Two fermions and an impurity in a one-dimensional trap

Two identical fermions A of mass 1 and an atom B of mass 6 move on a continuous line, each in a harmonic trap with ħ = ω = 1. Pairs repel by gδ(x − x′), with g(AB) = 2. E is the second level of odd parity of the internal motion, without the centre of mass's ½.

Bounds are rounded outwards (lower ones down, upper ones up). Gaps come from the printed numbers.

In mass-scaled coordinates this is a plane oscillator, where a pair of reduced mass μ makes a δ line of strength γ = g√μ: 2√(6/7) = 1.8516 for AB. Each ordering fills a wedge of angle φ, with cos²φ = (1/2) × (6/7)/1² = 3/7 (49.107°) for AAB and cos²φ = (6/7) × (6/7)/6² = 1/49 (81.787°) for ABA. Free levels are 2, 4, 4, 6, 6, 6, 8, 8, …, and hard cores on all three pairs give 1 + 180°/49.107° in AAB, so 4 ≤ E ≤ 4.666.

In the free states with (2, 1) and (0, 3) quanta along and across AA, √π V = 2 × 1.8516 × [[116/343, 0.1818], [0.1818, 118/343]] ≈ [[1.252, 0.673], [0.673, 1.274]], with eigenvalues 0.590 and 1.936, so first order estimates 4 + 0.590/√π = 4.333.

Weinstein weakens each line by letting it act on only n Hermite modes. With G their free resolvent, each negative eigenvalue of 1/γ + G(ε) is a level lifted above ε. One mode for each line lifts this level by less than 0.01.

Rayleigh–Ritz with polynomials in each wedge's polar coordinates gives upper bounds. Gaps are relative to the shift from 4, about 0.266.
n | trial functions | lower | upper | gap | time
1 | hard cores | 4.00 | 4.67 | 252% | 40 ms
2 | 12 | 4.26 | 4.44 | 68% | 40 ms
4 | 40 | 4.266063 | 4.266092 | 0.011% | 40 ms
8 | 84 | 4.26607333 | 4.26607431 | 0.00037% | 50 ms
So 4.26607333 ≤ E ≤ 4.26607431.

The same methods enclose the other low levels of this symmetry.
level | free | bounds (lower at n = 8) | all cores hard
lowest | 2 | [2.670953, 2.670958] | 1 + 180°/81.787° ≈ 3.201 in ABA
third | 4 | [4.616296, 4.616307] | 3 + 180°/81.787° ≈ 5.201 in ABA
fourth | 6 | [6.231620, 6.231624] | 3 + 180°/49.107° ≈ 6.665 in AAB
fifth | 6 | [6.566043, 6.566063] | 5 + 180°/81.787° ≈ 7.201 in ABA
sixth | 6 | [6.707529, 6.707531] | 1 + 540°/81.787° ≈ 7.603 in ABA

Scaling all couplings:
g(AB) | lower at n = 16 | upper
0.2 | 4.0328658 | 4.0328659
1 | 4.1520182 | 4.1520183
4 | 4.4019195 | 4.4019198
20 | 4.6005852 | 4.6005855